Ground-space overlaps and the gap of a qutrit chain with a matrix-product ground state

On an infinite chain with the states |0⟩, |1⟩, |2⟩, Ω has amplitudes ⋯A(s₁)A(s₂)⋯, where
A(0) = [[0,0], [0,1]]
A(1) = [[1,2], [0,0]]
A(2) = [[1,0], [1,1]]
In H = Σhᵢ, each h projects 2 adjacent sites on the kernel of their density matrix in Ω. Bound the bulk gap Δ.

All bounds are rounded outwards (lower ones down, upper ones up). Percentages come from the printed bounds.

The entries of A(s₁)A(s₂) give the 2-site states that occur in Ω:
(1,1): |11⟩ + 3|12⟩ + |21⟩ + |22⟩
(1,2): 2|10⟩ + 2|11⟩ + 2|12⟩ + 2|21⟩
(2,1): |02⟩ + |21⟩ + 2|22⟩
(2,2): |00⟩ + |02⟩ + |20⟩ + 2|21⟩ + |22⟩
They span 4 of 9 dimensions. Products of length 2 span all 2×2 matrices and 3 sites have exactly 4 zero-energy states. So on any longer stretch those differ only by their end indices, and Ω is the infinite chain's only one.

Lower bounds. Let εₘ be the least nonzero level of m consecutive terms with open ends. Terms more than 1 apart commute, so their products are ≥ 0, and ‖h‖ ≤ 1. Squaring the block and adding its translates, as Knabe did, then gives Δ ≥ (mεₘ − 1)/(m − 1). Gosset and Mozgunov's weights j(m + 1 − j) on the terms give (35/32)(ε₅ − 1/7) at m = 5. A semidefinite program also finds a γ for which H² − γH splits into positive m-term pieces and positive distant products, so Δ ≥ γ.
m | largest matrix | εₘ ≥ | Knabe | Gosset–Mozgunov | unknowns in the program | γ | seconds
2 | 27 | 0.4204 | none | none | 11 | 0.250 | 0.02
3 | 81 | 0.3913 | 0.0869 | 0.126 | 276 | 0.35028 | 0.2
4 | 243 | 0.3775 | 0.17 | 0.211 | 3003 | 0.350504 | 9
5 | 729 | 0.3697 | 0.212 | 0.248 | – | not run | 0.5

The transfer map E(X) = ΣA(s)XA(s)ᵀ is [[2,2,2,4], [1,1,0,0], [1,0,1,0], [1,1,1,2]] on X₁₁,X₁₂,X₂₁,X₂₂. From x²(x − 1)(x − 5) = 0 its top eigenvalue is λ = 5, with left eigenvector L = [[6,5], [5,8]] and right R = [[4,1], [1,2]]. The next in modulus is 1, so the correlation length is 0.621.

Inner products of n-site ground states are entries of Eⁿ:
E²: [[12,10,10,16], [3,3,2,4], [3,2,3,4], [6,5,5,8]]
E³: [[60,50,50,80], [15,13,12,20], [15,12,13,20], [30,25,25,40]]
E⁴: [[300,250,250,400], [75,63,62,100], [75,62,63,100], [150,125,125,200]]
E⁵: [[1500,1250,1250,2000], [375,313,312,500], [375,312,313,500], [750,625,625,1000]]
They fix δ = ‖G_XY G_YZ − G_XYZ‖, where G projects on the zero-energy states of adjacent stretches X, Y, Z. Following Fannes, Nachtergaele and Werner, cover the chain by blocks XY of m terms, s = |X| = |Z| sites apart. Each is at least εₘ(1 − G), and those projectors add up to an operator with gap at least 1 − 2δ. Averaging over the s placements gives Δ ≥ (s/m)εₘ(1 − 2δ):
2+1+2 sites: δ ≤ 0.549, no bound
2+2+2 sites: δ ≤ 0.0787, Δ ≥ (2/3)·0.3913·0.8426 ≥ 0.219
3+2+3 sites: δ ≤ 0.0789, Δ ≥ (3/4)·0.3775·0.8422 ≥ 0.238
3+3+3 sites: δ ≤ 0.0158, Δ ≥ (3/5)·0.3697·0.9684 ≥ 0.214
Nachtergaele's martingale method instead sorts an excitation by the leftmost site Z at which it leaves the ground space. If YZ has n sites and m terms, X is infinite and δ√n < 1, then Δ ≥ εₘ(1 − δ√n)²/m:
∞+2+1 sites: δ ≤ 0.0773, δ√3 ≤ 0.134, Δ ≥ 0.4204·0.866²/2 ≥ 0.157
∞+3+1 sites: δ ≤ 0.0155, δ√4 ≤ 0.031, Δ ≥ 0.3913·0.969²/3 ≥ 0.122
∞+4+1 sites: δ ≤ 0.00309, δ√5 ≤ 0.007, Δ ≥ 0.3775·0.993²/4 ≥ 0.0930
∞+5+1 sites: δ ≤ 0.000618, δ√6 ≤ 0.002, Δ ≥ 0.3697·0.998²/5 ≥ 0.0736

One site has density matrix [[16,25,29], [25,96,91], [29,91,138]]/250. A single mode Σₓe^(ikx)(Oₓ − ⟨O⟩)Ω is orthogonal to Ω, so Δ is at most its energy f/S, where f and S are the Fourier sums over all x of ⟨O₀†HOₓ⟩ and of the connected Cₓ = ⟨O₀†Oₓ⟩. Cₓ and S come from unrounded values:
O | ⟨O⟩ | C₀, C₁, C₂ | f | k | S | Δ ≤
|0⟩⟨0| | 8/125 | 0.0599, 0.00870, 16/15625 | 52/625 + (7/625) cos k | 0 | 248/3125 | 295/248
|0⟩⟨1| | 1/10 | 187/500, −1/100, −1/500 | 3/5 − (197/3125) cos k | 0 | 349/1000 | 1.54
|0⟩⟨2| | 29/250 | 0.539, 0.00574, −0.00450 | 83/100 − (2/125) cos k | π/3 | 0.549 | 1.50
|1⟩⟨0| | 1/10 | 27/500, −1/100, −1/500 | 7/125 − (87/3125) cos k | π/3 | 41/875 | 0.899
|1⟩⟨1| | 48/125 | 0.237, −0.0707, 96/15625 | 102/625 − (256/3125) cos k | π | 0.390 | 0.629
|1⟩⟨2| | 91/250 | 0.420, 0.114, 0.0192 | 197/500 + (433/3125) cos k | 0 | 0.693 | 0.769
|2⟩⟨0| | 29/250 | 0.0505, 0.00574, −0.00450 | 116/3125 − (23/6250) cos k | π/3 | 0.0612 | 0.577
|2⟩⟨1| | 91/250 | 0.252, 0.114, 0.0192 | 424/3125 + (473/6250) cos k | 0 | 0.525 | 0.403
|2⟩⟨2| | 69/125 | 0.247, −0.0727, 24/15625 | 43/250 − (62/625) cos k | π | 0.3958 | 0.686
Optimizing a plane wave of one tensor that replaces the A's on 1, 2, 3, 4, 5 sites (8, 24, 72, 216, 648 parameters, 3 s) gives Δ ≤ 0.3541, 0.350558, 0.350528, 0.350527, 0.350527 at k = 0.

So 0.350504 ≤ Δ ≤ 0.350527, a width of 0.0066% of the upper bound. Overlapping blocks reach 68% of the upper bound, and the martingale method 45%.